H₄³⁺ as a triangle with a tail, lowest π state: a lower bound from the local energy, built term by term

An electron moves around these fixed nuclei, with positions (x, y, z) in bohr:
  1: charge 1 at (0.71, 0, 0)
  2: charge 1 at (−2.75, 2, 0)
  3: charge 1 at (−2.75, −2, 0)
  4: charge 1 at (4.8, 0, 0)
E is the lowest level that is odd in z. In atomic units, without the constant repulsion between the nuclei, H = −∇²/2 + V, where V is the sum over the nuclei of −(charge)/(distance from the nucleus). The lowest such state is χ = z times a positive function, as it has no nodes beyond those that its symmetry forces. Since ∇²χ = 0, ∇²(χf) = χΔf, where Δf = ∇²f + 2∇χ·∇f/χ.
A variational calculation with many Gaussians gives E ≈ −0.7642 (computed). The task is to prove a lower bound without a basis set.

Terms that are alike share a coefficient, and are written as sums:
  Σ is over all the nuclei
  Σ_A is over nucleus 1
  Σ_B is over nuclei 2 and 3
  Σ_C is over nucleus 4
  Σ_K is over the pairs (1, 2) and (1, 3), 4.0 apart
  Σ_L is over the pair (2, 3), 4.0 apart
  Σ_T is over the triple (1, 2, 3)
Inside a sum, a, b and d are the electron's distances from the first, second and third nucleus. So |∇a| = 1 and Δa = 4/a, and c = ∇a·∇b is the cosine of the angle between the directions to the two nuclei. Also r² = x² + y² + z².

The local energy of φ = χ exp(−S) is
  W = Hφ/φ = V + ΔS/2 − |∇S|²/2.
For any state ψ of this symmetry, integration by parts gives ⟨ψ|H − W|ψ⟩ = ∫|∇ψ − ψ∇φ/φ|²/2 ≥ 0, so E ≥ inf W (Barta's inequality). Here S must be finite inside the region. It may have cusps, but no kink across a surface, which would add a delta function to W. W is concave in the coefficients of S, so optimizing them is a convex problem with one constraint for each configuration, and only a few constraints are active. Adding a multiple of f to S changes W at the rate Δf/2 − ∇S·∇f. It can raise the best bound by at most its coefficient times the sum of these rates, weighted by the active constraints' Lagrange multipliers. Limits are for ε → 0⁺. Where W diverges, the constraint is that its leading coefficient is not negative, and the rates are those of that coefficient. The rates use the printed coefficients. Multipliers and optimized values are only computed. The multipliers add up to 1, apart from those where W diverges, and negligible ones are left out. “Proved” means that W ≥ the bound was verified for all configurations by interval arithmetic on boxes, with 1/r as a coordinate far away, and with each pole bounded through its coefficient. Proved bounds are rounded down, and the gaps and their percentages come from the bounds and E as printed.

Start with S = α Σ_A(a) + β Σ_B(a) + γ Σ_C(a), a product of orbitals on all the nuclei. W's poles at the nuclei must not be negative, so α ≥ 1/2, β ≥ 1/2 and γ ≥ 1/2. But far away all the ∇a are parallel, so |∇S|² tends to at least 4, and the best bound is only −2. S needs each cusp only near its own nucleus.

Each new term comes from a scan of simple ones, with additive constants sized from the variational calculation. Every candidate in turn is added, with all the coefficients roughly optimized, and one is picked by how close its bound comes to the computed E, with a penalty for a long formula. The other candidates shown are sampled afterwards, favouring those that gain, but leaving out any that beat it or nearly tie. Pairs of the candidates shown are tried too, though some may be skipped. A pair is kept only if it looks clearly better than those tried that include the term picked and have no tiny coefficient. The search also tries dropping a term that it added earlier, or changing any additive constant in it. These tries are reported only when they are adopted.

Round 1. About 230 candidates are tried for a term δf, including these:
  f = Σ_K((a − b)²), Δf = Σ_K(20 − 8a/b − 8b/a − 4c).
  f = ln(2 Σ_A(exp(−0.4a)) + Σ_B(exp(−0.4a)) + Σ_C(exp(−0.4a))).
  f = Σ_C(ln(3 + a)), Δf = Σ_C(4/(a(3 + a)) − 1/(3 + a)²).
  f = ln(0.5 Σ_A(exp(−0.4a)) + Σ_B(exp(−0.4a)) + Σ_C(exp(−0.4a))).
With all the coefficients optimized again:
  f | best δ | bound
  Σ_K((a − b)²) | −0.028 | −0.965
  ln(2 Σ_A(exp(−0.4a)) + Σ_B(exp(−0.4a)) + Σ_C(exp(−0.4a))) | −1.6 | −0.777
  Σ_C(ln(3 + a)) | 0.091 | −1.951
  ln(0.5 Σ_A(exp(−0.4a)) + Σ_B(exp(−0.4a)) + Σ_C(exp(−0.4a))) | −1.6 | −0.796
Keep ln(2 Σ_A(exp(−0.4a)) + Σ_B(exp(−0.4a)) + Σ_C(exp(−0.4a))), so that S = α Σ_A(a) + β Σ_B(a) + γ Σ_C(a) + δ ln(2 Σ_A(exp(−0.4a)) + Σ_B(exp(−0.4a)) + Σ_C(exp(−0.4a))).
With δ = −1.63, γ = 0.09, β = 0.15 and α = 0.02, E ≥ −0.7777 is proved, which leaves a gap of 0.014 to the computed E.
At the optimum, the active constraints are:
  (1) (−1.7, 0, 2.63), 3.5 from nuclei 2 and 3: multiplier 0.73
  (2) (1.6, 0, 1), 1.3 from nucleus 1: multiplier 0.16
  (3) (−2.9, 3.6, 0), 1.6 from nucleus 2: multiplier 0.11

Round 2. About 210 candidates are tried for a term ηf, including these:
  f = Σ_B(ln(2 + a²)), Δf = Σ_B(10/(2 + a²) − 4a²/(2 + a²)²).
  f = ln(Σ(exp(−0.6a))), for which, with m for the sum, ∇m = Σ((−0.6 exp(−0.6a))∇a), Δm = Σ((0.36 − 2.4/a) exp(−0.6a)) and Δf = Δm/m − |∇m|²/m².
  f = Σ_K(ln(a + b)), Δf = Σ_K(4/(a(a + b)) + 4/(b(a + b)) − 2(1 + c)/(a + b)²).
  f = ln(Σ(1/(3 + a²))), for which, with m for the sum, ∇m = Σ((−2a/(3 + a²)²)∇a), Δm = Σ(8a²/(3 + a²)³ − 10/(3 + a²)²) and Δf = Δm/m − |∇m|²/m².
With all the coefficients optimized again:
  f | rates at (1), (2), (3) | weighted sum | best η | bound
  Σ_B(ln(2 + a²)) | −0.049, −0.16, −0.050 | −0.067 | −0.088 | −0.7727
  ln(Σ(exp(−0.6a))) | 0.0812, −0.316, −0.0716 | 0.00084 | no gain (meaning under about 1% of what is left to gain)
  Σ_K(ln(a + b)) | −0.066, 0.13, −0.18 | −0.047 | −0.12 | −0.7723
  ln(Σ(1/(3 + a²))) | 0.085, −0.29, −0.053 | 0.0098 | 0.14 | −0.7764
Keep Σ_K(ln(a + b)), so that S = α Σ_A(a) + β Σ_B(a) + γ Σ_C(a) + δ ln(2 Σ_A(exp(−0.4a)) + Σ_B(exp(−0.4a)) + Σ_C(exp(−0.4a))) + η Σ_K(ln(a + b)).
With η = −0.12, δ = −1.7, γ = 0.084, β = 0.159 and α = 0.037, E ≥ −0.7725 is proved, which leaves a gap of 0.0083.
At the optimum, the active constraints are:
  (1) (−1.36, 0, 2.45), 3.2 from nucleus 1: multiplier 0.78
  (2) (6.7, 0, 0), 1.9 from nucleus 4: multiplier 0.14
  (3) (−1.2, 0, 0), 1.9 from nucleus 1: multiplier 0.05
  (4) (1.5, 0, 0), 0.79 from nucleus 1: multiplier 0.03

Round 3. About 200 candidates are tried for a term ζf, including these:
  f = Σ_B(ln(20 + a²)), Δf = Σ_B(10/(20 + a²) − 4a²/(20 + a²)²).
  f = x/(20 + r²)², Δf = 24r²x/(20 + r²)⁴ − 28x/(20 + r²)³.
  f = Σ_K(ln(10 + (a − b)²)), Δf = Σ_K(8(a − b)/(a(10 + (a − b)²)) − 8(a − b)/(b(10 + (a − b)²)) + 4(1 − c)/(10 + (a − b)²) + 8(a − b)²(c − 1)/(10 + (a − b)²)²).
One more from the sample is left out, because its weighted sum of rates is unreliable.
With all the coefficients optimized again:
  f | rates at (1), (2), (3), (4) | weighted sum | best ζ | bound
  Σ_B(ln(20 + a²)) | 0.063, −0.30, 0.37, −0.074 | 0.023 | 0.13 | −0.7705
  x/(20 + r²)² | 0.00032, 0.00031, 0.0018, −0.0025 | 0.00031 | 7.0 | −0.7711
  Σ_K(ln(10 + (a − b)²)) | 0.29, −0.065, 0.56, −1.3 | 0.21 | 0.017 | −0.7703
Keep Σ_K(ln(10 + (a − b)²)), so that S = α Σ_A(a) + β Σ_B(a) + γ Σ_C(a) + δ ln(2 Σ_A(exp(−0.4a)) + Σ_B(exp(−0.4a)) + Σ_C(exp(−0.4a))) + η Σ_K(ln(a + b)) + ζ Σ_K(ln(10 + (a − b)²)).
With ζ = 0.02, η = −0.13, δ = −1.77, γ = 0.08, β = 0.149 and α = 0.035, E ≥ −0.7705 is proved, which leaves a gap of 0.0063.
At the optimum, the active constraints are:
  (1) (−1.2, 3.7, 0), 2.3 from nucleus 2: multiplier 0.49
  (2) (−2.2, 0, 2.7), 3.4 from nuclei 2 and 3: multiplier 0.28
  (3) (1.5, 0, 1.5), 1.7 from nucleus 1: multiplier 0.12
  (4) (−1.1, 0, 0), 1.8 from nucleus 1: multiplier 0.11

Round 4. About 190 candidates are tried for a term κf, including these:
  f = Σ_C(a²/(10 + a)), Δf = Σ_C(10/(10 + a) − 8a/(10 + a)² + 2a²/(10 + a)³).
  f = Σ_L((a − b)⁴), Δf = Σ_L(16(a − b)³/a − 16(a − b)³/b + 24(1 − c)(a − b)²).
  f = Σ_K((a − b)²/(a + b)²), Δf = Σ_K(8(a − b)/(a(a + b)²) − 8(a − b)/(b(a + b)²) + 4(1 − c)/(a + b)² − 8(a − b)²/(a(a + b)³) − 8(a − b)²/(b(a + b)³) + 12(1 + c)(a − b)²/(a + b)⁴).
  f = ln(Σ(1/(30 + a²))), for which, with m for the sum, ∇m = Σ((−2a/(30 + a²)²)∇a), Δm = Σ(8a²/(30 + a²)³ − 10/(30 + a²)²) and Δf = Δm/m − |∇m|²/m².
  f = Σ_B(a²/(3 + a)), Δf = Σ_B(10/(3 + a) − 8a/(3 + a)² + 2a²/(3 + a)³).
  f = ln(Σ_A(exp(−a)) + Σ_B(exp(−a)) + 0.5 Σ_C(exp(−a))).
  f = y²/(20 + r²), Δf = 2/(20 + r²) − 18y²/(20 + r²)² + 8r²y²/(20 + r²)³.
With all the coefficients optimized again:
  f | rates at (1), (2), (3), (4) | weighted sum | best κ | bound
  Σ_C(a²/(10 + a)) | −0.027, −0.13, 0.34, 0.15 | 0.0077 | no gain
  Σ_L((a − b)⁴) | −110, 0, 0, 0 | −54 | −0.000021 | −0.7699
  Σ_K((a − b)²/(a + b)²) | 0.016, 0.036, −0.083, 0.28 | 0.039 | 0.0036 | −0.7702
  ln(Σ(1/(30 + a²))) | 0.019, 0.0092, −0.039, −0.11 | −0.0049 | −0.25 | −0.7698
  Σ_B(a²/(3 + a)) | −0.25, 0.12, −0.15, 1.3 | 0.036 | 0.068 | −0.7695
  ln(Σ_A(exp(−a)) + Σ_B(exp(−a)) + 0.5 Σ_C(exp(−a))) | −0.029, 0.22, −0.36, −0.44 | −0.044 | −0.0089 | −0.7701
  y²/(20 + r²) | −0.16, 0.031, 0.041, 0.047 | −0.060 | −0.0084 | −0.7700
Keep Σ_B(a²/(3 + a)), so that S = α Σ_A(a) + β Σ_B(a) + γ Σ_C(a) + δ ln(2 Σ_A(exp(−0.4a)) + Σ_B(exp(−0.4a)) + Σ_C(exp(−0.4a))) + η Σ_K(ln(a + b)) + ζ Σ_K(ln(10 + (a − b)²)) + κ Σ_B(a²/(3 + a)).
With κ = 0.07, ζ = 0.02, η = −0.09, δ = −1.83, γ = 0.094, β = 0.0896 and α = −0.005, E ≥ −0.7697 is proved, which leaves a gap of 0.0055.
At the optimum, the active constraints are:
  (1) (−1, 3.7, 0), 2.4 from nucleus 2: multiplier 0.36
  (2) (−1.8, 0, 3), 3.7 from nuclei 2 and 3: multiplier 0.24
  (3) (−1.4, 1.9, 2.6), 2.9 from nucleus 2: multiplier 0.18
  (4) (−1.3, 1.6, 0), 1.5 from nucleus 2: multiplier 0.15
  (5) (1.2, 0, 1.8), 1.9 from nucleus 1: multiplier 0.04
  (6) (1.4, 0, 0), 0.69 from nucleus 1: multiplier 0.03

Round 5. About 190 candidates are tried for a term νf, including these:
  f = ln(0.5 Σ_A(exp(−0.6a)) + Σ_B(exp(−0.6a)) + Σ_C(exp(−0.6a))).
  f = Σ_L(ab/(1 + a + b)), Δf = Σ_L(4a/(b(1 + a + b)) + 4b/(a(1 + a + b)) + 2c/(1 + a + b) − 2a(3 + c)/(1 + a + b)² − 2b(3 + c)/(1 + a + b)² + 4ab(1 + c)/(1 + a + b)³).
  f = Σ_T(ln(a² + b² + d²)).
  f = ln(Σ_A(exp(−0.5a)) + Σ_B(exp(−0.5a)) + 0.5 Σ_C(exp(−0.5a))).
  f = Σ_L((a − b)²), Δf = Σ_L(20 − 8a/b − 8b/a − 4c).
With all the coefficients optimized again:
  f | rates at (1), (2), (3), (4), (5), (6) | weighted sum | best ν | bound
  ln(0.5 Σ_A(exp(−0.6a)) + Σ_B(exp(−0.6a)) + Σ_C(exp(−0.6a))) | 0.027, 0.12, 0.083, −0.47, −0.047, −0.78 | −0.042 | −0.028 | −0.7691
  Σ_L(ab/(1 + a + b)) | 0.0024, −0.062, −0.035, 0.56, −0.056, −0.090 | 0.059 | 0.0097 | −0.7692
  Σ_T(ln(a² + b² + d²)) | −0.14, −0.075, −0.094, 0.40, −0.027, −0.0082 | −0.027 | −0.012 | −0.7692
  ln(Σ_A(exp(−0.5a)) + Σ_B(exp(−0.5a)) + 0.5 Σ_C(exp(−0.5a))) | 0.048, 0.10, 0.078, −0.35, −0.074, −0.79 | −0.024 | −0.093 | −0.7689
  Σ_L((a − b)²) | −4.3, 1.2, −0.48, −3.8, 0.70, 0.75 | −1.9 | −0.00018 | −0.7693
Keep ln(Σ_A(exp(−0.5a)) + Σ_B(exp(−0.5a)) + 0.5 Σ_C(exp(−0.5a))), so that S = α Σ_A(a) + β Σ_B(a) + γ Σ_C(a) + δ ln(2 Σ_A(exp(−0.4a)) + Σ_B(exp(−0.4a)) + Σ_C(exp(−0.4a))) + η Σ_K(ln(a + b)) + ζ Σ_K(ln(10 + (a − b)²)) + κ Σ_B(a²/(3 + a)) + ν ln(Σ_A(exp(−0.5a)) + Σ_B(exp(−0.5a)) + 0.5 Σ_C(exp(−0.5a))).
With ν = −0.1, κ = 0.06, ζ = 0.02, η = −0.097, δ = −1.63, γ = 0.095, β = 0.098 and α = 0.0226, E ≥ −0.7691 is proved, which leaves a gap of 0.0049.
At the optimum, the active constraints are:
  (1) (−2.53, 0, 2.81), 3.5 from nuclei 2 and 3: multiplier 0.51
  (2) (1.1, 0, 1.9), 1.9 from nucleus 1: multiplier 0.32
  (3) (−1.3, 1.2, 0), 1.7 from nucleus 2: multiplier 0.11
  (4) (7.4, 0, 0), 2.6 from nucleus 4: multiplier 0.06
  (5) (ε − 2.75, 2, 0), on nucleus 2: εW → 2β − 0.485δ + 0.5η − 0.616ζ − 0.781ν − 1 (to three digits), multiplier 0.0059
  (6) (0.71 + ε, 0, 0), on nucleus 1: εW → 2α − 0.616δ + η − 1.23ζ − 0.749ν − 1 (to three digits), multiplier 0.0011

Round 6. About 170 candidates are tried for a term τf, including these:
  f = Σ_K((a − b)²/(a + b)²).
  f = x²y²/(20 + r²)³, Δf = 2x²/(20 + r²)³ + 2y²/(20 + r²)³ − 78x²y²/(20 + r²)⁴ + 48r²x²y²/(20 + r²)⁵.
  f = ln(Σ(1/(3 + a²))).
  f = Σ_K((a − b)²).
With all the coefficients optimized again:
  f | rates at (1), (2), (3), (4), (5), (6) | weighted sum | best τ | bound
  Σ_K((a − b)²/(a + b)²) | 0.027, −0.0054, 0.19, 0.018, −2.0, −4.0 | 0.018 | no gain
  x²y²/(20 + r²)³ | 0.00016, 0.000079, −0.00012, 0.00013, 0, 0 | 0.00010 | 3.3 | −0.7687
  ln(Σ(1/(3 + a²))) | 0.11, −0.043, −0.35, 0.22, 0, 0 | 0.017 | 0.071 | −0.7681
  Σ_K((a − b)²) | 1.31, −2.47, 4.07, −1.17, −16.0, −32.0 | 0.13 | no gain
Keep ln(Σ(1/(3 + a²))), so that S = α Σ_A(a) + β Σ_B(a) + γ Σ_C(a) + δ ln(2 Σ_A(exp(−0.4a)) + Σ_B(exp(−0.4a)) + Σ_C(exp(−0.4a))) + η Σ_K(ln(a + b)) + ζ Σ_K(ln(10 + (a − b)²)) + κ Σ_B(a²/(3 + a)) + ν ln(Σ_A(exp(−0.5a)) + Σ_B(exp(−0.5a)) + 0.5 Σ_C(exp(−0.5a))) + τ ln(Σ(1/(3 + a²))).
With τ = 0.07, ν = −0.3, κ = 0.06, ζ = 0.02, η = −0.086, δ = −1.4, γ = 0.094, β = 0.093 and α = 0.0484, E ≥ −0.7682 is proved, which leaves a gap of 0.0040.

In all, S = 0.0484 Σ_A(a) + 0.093 Σ_B(a) + 0.094 Σ_C(a) − 1.4 ln(2 Σ_A(exp(−0.4a)) + Σ_B(exp(−0.4a)) + Σ_C(exp(−0.4a))) − 0.086 Σ_K(ln(a + b)) + 0.02 Σ_K(ln(10 + (a − b)²)) + 0.06 Σ_B(a²/(3 + a)) − 0.3 ln(Σ_A(exp(−0.5a)) + Σ_B(exp(−0.5a)) + 0.5 Σ_C(exp(−0.5a))) + 0.07 ln(Σ(1/(3 + a²)))
gives E ≥ −0.7682. The gap is 0.52% of the binding energy, −E.